The transverse-field Ising model on a 12-site fragment of the body-centred cubic lattice, at Γ = 1.5

With Pauli matrices on 12 sites, H = C − Γ Σ Xᵢ and C = Σ J ZᵢZⱼ over 18 bonds:
J = 1 on 1–3, 1–4, 2–3, 2–4, 3–5, 3–6, 4–5, 4–6, 4–7, 4–8, 5–9, 5–10, 6–9, 6–10, 7–10, 8–10, 9–11, 9–12
Bound the lowest energy E₀.

Bounds are rounded outwards (lower ones down, upper ones up), and the values g(b) are rounded down before they are summed. Errors come from the printed bounds.

C is least, −18, in 2 configurations, such as {3,4,9,10} down. So −18 − 12×1.5 = −36 ≤ E₀ ≤ −18. Give each site half of its bonds' energy, of size at most ½Σ|J|. Xᵢ anticommutes with that, so E₀ ≥ −2×√(1.5² + 0.5²) − 4×√(1.5² + 1²) − 5×√(1.5² + 2²) − √(1.5² + 3²) ≥ −26.228.

No off-diagonal element is positive, so E₀ ≥ min Hψ/ψ over configurations, for any ψ > 0 (Barta). Take ψ = r^(C/2) with r = 0.761. If flipping site i raises C by 2bᵢ, then Hψ/ψ = Σ g(bᵢ) with g(b) = −b/2 − 1.5×0.761ᵇ, which is at least −3.292 at b = 6, −2.504 at 4, −1.869 at 2, −1.642 at 1, −1.5 at 0, −1.472 at −1, −1.591 at −2, −2.473 at −4, −4.723 at −6. The worst configuration at 7 of the 19 values of C:
C | configurations | down spins of the worst | Hψ/ψ
−18 | 2 | {3,4,9,10} | g(6) + 5g(4) + 4g(2) + 2g(1) ≥ −26.572
−16 | 4 | {1,2,5,6,7,8,11} | g(6) + 4g(4) + 5g(2) + g(1) + g(−1) ≥ −25.767
−14 | 12 | {1,2,5,6,7,8} | g(6) + 4g(4) + 4g(2) + g(0) + 2g(−1) ≥ −25.228
−6 | 258 | {3,9,10} | 3g(4) + 2g(2) + 2g(1) + 4g(0) + g(−6) ≥ −25.257
0 | 968 | {1,2,4…9,11} | 2g(4) + g(1) + 6g(0) + g(−1) + g(−2) + g(−6) ≥ −23.436
6 | 258 | {1…9} | g(4) + 2g(1) + 3g(0) + 4g(−2) + g(−4) + g(−6) ≥ −23.848
18 | 2 | {} | 2g(−1) + 4g(−2) + 5g(−4) + g(−6) ≥ −26.396
The other 12 values of C give at least −25.763, so Barta's bound is E₀ ≥ −26.572.

The eigenvector certifies −23.48908 ≤ E₀ ≤ −23.48907. It has mean X ≈ 0.58, and weight ≈ 0.26 on the 2 minima of C. Optimized Barta and Rayleigh bounds, with sizes counted after symmetry, and errors from that upper end relative to the 5.48907 that it gains below −18:
  log ψ ∝ C (1 parameter): −26.545 (56%) and −23.017 (8.6%)
  a weight per bond (6 parameters): −26.132 (48%) and −23.066 (7.7%)
  + ZᵢZⱼ at distance 2 (16 parameters, 0.2 s): −24.204 (13%) and −23.348 (2.6%)
  + all ZᵢZⱼ (21 parameters, 0.1 s): −24.045 (10%) and −23.385 (1.9%)
  + any function of each bᵢ (31 parameters, 0.4 s): −23.668 (3.3%) and −23.465 (0.44%)
Minimizing ⟨H⟩ subject only to ⟨O†O⟩ ≥ 0 needs no enumeration. It gives −23.927 (8.0%; 69 moments) with O spanned by 1 and single Paulis, −23.927 (8.0%; 121 moments) with bond ZZ too and −23.536 (0.85%; 553 moments, 0.9 s) with all bond strings.

The two simple lower bounds at other fields, each retuned:
Γ | anticommutation ≥ | r | Barta ≥ | E₀ ≤
0.25 | −18.33 | 0.531 | −18.66 | −18.16
1 | −22.24 | 0.699 | −22.67 | −20.54
3 | −41.01 | 0.8553 | −41.12 | −37.80
10 | −121.66 | 0.9515 | −121.68 | −120.45